Onsager's bound for Np⁴⁶⁺

In atomic units and in the continuum, 47 electrons around a fixed charge 93 have H = Σ (pᵢ²/2 − 93/rᵢ) + Σ 1/rᵢⱼ, with 1081 pairs. Bound the lowest energy E.

Final and intermediate bounds are rounded outwards (lower ones down, upper ones up), with their coefficients rounded in the safe direction. Gaps and percentages come from the printed numbers.

1. Bare shells. The repulsion is positive and can be dropped. The levels −8649/(2n²), with 2n² places each, fill as 2, 8, 18, 19, so E ≥ −(8649/2)·(2 + 8/4 + 18/9 + 19/16) = −994635/32 ≥ −31090.

2. Screened shells. Let v = δ/(e^(δr) − 1). Lowering the centrifugal 1/r² to v² + δv makes −93v solvable (Eckart), with levels −(93/n − nδ/2)²/2 for all ℓ < n. Once n²δ ≥ 186 a level counts as 0, which is higher. Their filled sum is at least
S = −(93 − δ/2)² − 4(93/2 − δ)² − 9(31 − 3δ/2)² − (19/2)(93/4 − 2δ)² = −994635/32 + 4371δ/2 − 125δ²/2.
A cloud with potential Q(1/r − v) turns p²/2 − 93/r into Q/93 of the screened operator plus 1 − Q/93 of the bare one, and each is filled separately.

3. One kernel for everything. The kernel w = 1/r − v has a positive Fourier transform (Mathieu's inequality), and w(0) = δ/2. So the w-energy of 47 unit charges and a central −Q, self-energies included, isn't negative: Σ 1/rᵢⱼ ≥ QΣ w(rᵢ) − (47 + Q²)δ/4. Here and below, the rows show the best Q from a scan of integers, and a few others.
Q = 23: E ≥ (23/93)S − (70/93)·31090 − (47/4 + 529/4)δ ≥ −31090 + 396.5δ − 15.46δ², at least −28550 for δ = 13.
Q = 32: E ≥ (32/93)S − (61/93)·31090 − (47/4 + 1024/4)δ ≥ −31090 + 484.2δ − 21.51δ², at least −28370 for δ = 11.
Q = 47: E ≥ (47/93)S − (46/93)·31090 − (47/4 + 2209/4)δ ≥ −31090 + 540.5δ − 31.59δ², at least −28780 for δ = 8.6.

4. Onsager's inequality. The kernel (1 − e^(−μr))/r < 1/r is positive definite, and completing its square about a potential u(r)/r with u(0) = 0 gives Σ 1/rᵢⱼ ≥ Σ u(rᵢ)/rᵢ − ½∫(u′² + u″²/μ²)dr − 47μ/2. For u = Q(1 − rv) the integral term is Q²(δ + δ³/(5μ²))(15 − π²)/36, and (15 − π²)/36 < 1/7. The best μ/δ is near (4Q²/1645)^(1/3).
Q = 23, μ = 1.1δ: E ≥ (23/93)S − (70/93)·31090 − (529/7 + 529/(35·1.1²) + 47·1.1/2)δ ≥ −31090 + 426.5δ − 15.46δ², at least −28150 for δ = 14.
Q = 35, μ = 1.4δ: E ≥ (35/93)S − (58/93)·31090 − (1225/7 + 1225/(35·1.4²) + 47·1.4/2)δ ≥ −31090 + 596.7δ − 23.53δ², at least −27310 for δ = 13.
Q = 47, μ = 1.8δ: E ≥ (47/93)S − (46/93)·31090 − (2209/7 + 2209/(35·1.8²) + 47·1.8/2)δ ≥ −31090 + 727.1δ − 31.59δ², at least −26920 for δ = 12.
Q = 53, μ = 1.9δ: E ≥ (53/93)S − (40/93)·31090 − (2809/7 + 2809/(35·1.9²) + 47·1.9/2)δ ≥ −31090 + 777.3δ − 35.62δ², at least −26850 for δ = 11.

5. A trial state. For this bound, take the filling 1s² 2p⁶ 2s² 3d¹⁰ 3s² 3p⁶ 4f¹⁴ 4s² 4p³, which needn't be the atom's own. Average over determinants and drop exchange. By Newton's theorem each pair repels by at most ⟨1/r⟩ of its later member, so each subshell sees a point charge Z* and can be hydrogenic. Within a nodeless one there is a further factor 1 − C(4n, 2n)/16ⁿ, at most 5/8 for 1s, 0.73 for 2p, 0.78 for 3d and 0.81 for 4f. Some combination of hydrogenic 2p, 3p and 4p is orthogonal to the 2p and 3p already chosen, and serves as 4p with energy at most −Z*²/32; likewise for 2s, 3s, 3p and 4s.
1s²: Z* = 93 − 5/16 = 92.6875, energy −2·92.6875²/2 ≤ −8590
2p⁶: Z* = 93 − 2 − 2.5·0.73 = 89.175, energy −6·89.175²/8 ≤ −5964
2s²: Z* = 93 − 8 − 0.5 = 84.5, energy −2·84.5²/8 ≤ −1785
3d¹⁰: Z* = 93 − 10 − 4.5·0.78 = 79.49, energy −10·79.49²/18 ≤ −3510
3s²: Z* = 93 − 20 − 0.5 = 72.5, energy −2·72.5²/18 ≤ −584
3p⁶: Z* = 93 − 22 − 2.5 = 68.5, energy −6·68.5²/18 ≤ −1564
4f¹⁴: Z* = 93 − 28 − 6.5·0.81 = 59.735, energy −14·59.735²/32 ≤ −1561
4s²: Z* = 93 − 42 − 0.5 = 50.5, energy −2·50.5²/32 ≤ −159
4p³: Z* = 93 − 44 − 1 = 48, energy −3·48²/32 = −216
The sum is −23933, and rounding up, E ≤ −23930.

Result: −26850 ≤ E ≤ −23930. Relative to the trial state's total binding, 23930, the gaps are 29.9% (no repulsion), 18.6% (Onsager, one kernel) and 12.2% (Onsager). Screening with Q = 53 closes 59.2% of the first gap.

Uncertified slack: at Q = 53 and δ = 11 the true one-particle levels are 1s² −4042, 2s² −824, 2p⁶ −818, 3s² −265, 3p⁶ −260, 3d¹⁰ −249, 4s² −105, 4p⁶ −102, 4d¹⁰ −94, 4f¹ −82. They sum to about −21064, against (53/93)S − (40/93)·31090 ≈ −21695, so step 2 loses 631. A numerical mean field with exchange gives −24973, which is 1043 below the trial bound. That leaves 1246 of the gap 2920 to Onsager's step and that estimate's own error.

Second case. Onsager's bound for Hs⁶¹⁺. 47 electrons around a fixed charge 108 have H = Σ (pᵢ²/2 − 108/rᵢ) + Σ 1/rᵢⱼ, with 1081 pairs.

1. Bare shells. The levels −5832/n², with 2n² places each, fill as 2, 8, 18, 19, so E ≥ −5832·(2 + 8/4 + 18/9 + 19/16) = −83835/2 ≥ −41920.

2. Screened shells. Their filled sum is at least
S = −(108 − δ/2)² − 4(54 − δ)² − 9(36 − 3δ/2)² − (19/2)(27 − 2δ)² = −83835/2 + 2538δ − 125δ²/2.

3. Onsager's inequality. The kernel (1 − e^(−μr))/r < 1/r is positive definite, and completing its square about a potential u(r)/r with u(0) = 0 gives Σ 1/rᵢⱼ ≥ Σ u(rᵢ)/rᵢ − ½∫(u′² + u″²/μ²)dr − 47μ/2. The best μ/δ is near (4Q²/1645)^(1/3).
Q = 23, μ = 1.1δ: E ≥ (23/108)S − (85/108)·41920 − (529/7 + 529/(35·1.1²) + 47·1.1/2)δ ≥ −41920 + 426.5δ − 13.32δ², at least −38510 for δ = 16.
Q = 35, μ = 1.4δ: E ≥ (35/108)S − (73/108)·41920 − (1225/7 + 1225/(35·1.4²) + 47·1.4/2)δ ≥ −41920 + 596.7δ − 20.26δ², at least −37530 for δ = 15.
Q = 47, μ = 1.8δ: E ≥ (47/108)S − (61/108)·41920 − (2209/7 + 2209/(35·1.8²) + 47·1.8/2)δ ≥ −41920 + 727.1δ − 27.20δ², at least −37070 for δ = 13.
Q = 53, μ = 1.9δ: E ≥ (53/108)S − (55/108)·41920 − (2809/7 + 2809/(35·1.9²) + 47·1.9/2)δ ≥ −41920 + 777.3δ − 30.68δ², at least −37010 for δ = 13.

4. A trial state.
1s²: Z* = 108 − 5/16 = 107.6875, energy −2·107.6875²/2 ≤ −11596
2p⁶: Z* = 108 − 2 − 2.5·0.73 = 104.175, energy −6·104.175²/8 ≤ −8139
2s²: Z* = 108 − 8 − 0.5 = 99.5, energy −2·99.5²/8 ≤ −2475
3d¹⁰: Z* = 108 − 10 − 4.5·0.78 = 94.49, energy −10·94.49²/18 ≤ −4960
3s²: Z* = 108 − 20 − 0.5 = 87.5, energy −2·87.5²/18 ≤ −850
3p⁶: Z* = 108 − 22 − 2.5 = 83.5, energy −6·83.5²/18 ≤ −2324
4f¹⁴: Z* = 108 − 28 − 6.5·0.81 = 74.735, energy −14·74.735²/32 ≤ −2443
4s²: Z* = 108 − 42 − 0.5 = 65.5, energy −2·65.5²/32 ≤ −268
4p³: Z* = 108 − 44 − 1 = 63, energy −3·63²/32 ≤ −372
The sum is −33427, and rounding up, E ≤ −33420.

Result: −37010 ≤ E ≤ −33420. Relative to the trial state's total binding, 33420, the gaps are 25.4% (no repulsion) and 10.7% (Onsager). Screening with Q = 53 closes 57.8% of the first gap.

Uncertified slack: at Q = 53 and δ = 13 the true one-particle levels are 1s² −5498, 2s² −1155, 2p⁶ −1148, 3s² −394, 3p⁶ −388, 3d¹⁰ −375, 4s² −170, 4p⁶ −165, 4d¹⁰ −156, 4f¹ −142. They sum to about −30092, against (53/108)S − (55/108)·41920 ≈ −30911, so step 2 loses 819. A numerical mean field with exchange gives −34716, which is 1296 below the trial bound. That leaves 1475 of the gap 3590 to Onsager's step and that estimate's own error.